Bazley's bounds for two electrons in a three-dimensional trap, with truncated Coulomb repulsion

Two electrons in ℝ³ have H = ½(p₁² + p₂² + r₁² + r₂²) + V in oscillator units, with V = 1/(0.5 + r) at distance r. E is the lowest level with relative angular momentum 2 (a singlet) and an unexcited centre of mass.

Bounds are rounded outwards (lower ones down, upper ones up). Gaps and other percentages come from the printed numbers.

Write the state as f(r) times the free r² exp(−r²/4). On f, H = 5 + K + V, and means ⟨…⟩ have the weight r⁶ exp(−r²/2). Here Krᵏ = k rᵏ − k(k + 5) rᵏ⁻², so Kr² = −14 + 2r² and Kr⁴ = −36r² + 4r⁴. ⟨Krᵏ⟩ = 0 and ⟨r⟩ = μ = (16/5)√(2/π) ≈ 2.553231 give ⟨r²⟩ = 7, ⟨r³⟩ = 8μ, ⟨r⁴⟩ = 63, ⟨r⁵⟩ = 80μ, ⟨r⁶⟩ = 693, ⟨r⁷⟩ = 960μ, ⟨r⁸⟩ = 9009 and ⟨r⁹⟩ = 13440μ.

K has eigenfunctions f₀ = 1, f₁ = 1 − (1/7)r² and f₂ = 1 − (2/7)r² + (1/63)r⁴, at 0, 2 and 4, and ⟨f₁²⟩ = ⟨1 − (2/7)r² + (1/49)r⁴⟩ = 1 − 2 + 9/7 = 2/7 and ⟨f₂²⟩ = ⟨1 − (4/7)r² + (50/441)r⁴ − (4/441)r⁶ + (1/3969)r⁸⟩ = 1 − 4 + 50/7 − 44/7 + 143/63 = 8/63. If P projects on the first n, Schwarz's inequality gives Bazley's V ≥ P(PV⁻¹P)⁻¹P. K plus this smaller operator is an n × n matrix with all other levels untouched, so its levels are lower bounds. V⁻¹ = 0.5 + r needs
⟨f₀|0.5 + r|f₀⟩ = ⟨1/2 + r⟩ = 1/2 + μ
⟨f₀|0.5 + r|f₁⟩ = ⟨1/2 + r − (1/14)r² − (1/7)r³⟩ = 1/2 + μ − 1/2 − (8/7)μ = −(1/7)μ
⟨f₁|0.5 + r|f₁⟩ = ⟨1/2 + r − (1/7)r² − (2/7)r³ + (1/98)r⁴ + (1/49)r⁵⟩ = 1/7 + (17/49)μ
⟨f₀|0.5 + r|f₂⟩ = ⟨1/2 + r − (1/7)r² − (2/7)r³ + (1/126)r⁴ + (1/63)r⁵⟩ = −(1/63)μ
⟨f₁|0.5 + r|f₂⟩ = ⟨1/2 + r − (3/14)r² − (3/7)r³ + (25/882)r⁴ + (25/441)r⁵ − (1/882)r⁶ − (1/441)r⁷⟩ = −(31/441)μ
⟨f₂|0.5 + r|f₂⟩ = ⟨1/2 + r − (2/7)r² − (4/7)r³ + (25/441)r⁴ + (50/441)r⁵ − (2/441)r⁶ − (4/441)r⁷ + (1/7938)r⁸ + (1/3969)r⁹⟩ = 4/63 + (235/1323)μ.
Normalized, V⁻¹ ≈ [[3.053, −0.6824, −0.1137], [−0.6824, 3.600, −0.9423], [−0.1137, −0.9423, 4.071]], which is inverted before rounding.
n = 1 gives the level 1/(1/2 + μ) ≈ 0.328 < 2, so E − 5 ≥ 0.327.
For n = 2, inverting and adding K gives [[0.342, 0.065], [0.065, 2.290]], with lowest eigenvalue 1.316 − √(0.974² + 0.065²) ≈ 0.340 < 4, so E − 5 ≥ 0.339.
For n = 3, inverting and adding K gives [[0.3446, 0.0722, 0.0263], [0.0722, 2.3108, 0.0739], [0.0263, 0.0739, 4.2635]], with lowest eigenvalue 0.342 < 6, so E − 5 ≥ 0.341.

Rayleigh–Ritz in the same functions gives upper bounds. Here are the bounds on E − 5, with gaps relative to V's shift of this level, about 0.343.
n | lower | upper | gap
1 | 0.327 | 0.347 | 5.8%
2 | 0.3398 | 0.3432 | 0.99%
4 | 0.34241 | 0.34288 | 0.14%
8 | 0.342804 | 0.342854 | 0.015%
16 | 0.3428479 | 0.3428522 | 0.0013%
32 | 0.34285182 | 0.34285213 | 9.0×10⁻⁵%
The last step divides the gap by 0.0013/(9.0×10⁻⁵) ≈ 14, and 96% of the rest is the lower bound's, measured from the middle of the final enclosure. Inner projections and Rayleigh–Ritz on 12 powers of r, odd ones included (70 ms), give 0.3428521149 ≤ E − 5 ≤ 0.3428521178. Altogether 5.3428521149 ≤ E ≤ 5.3428521178.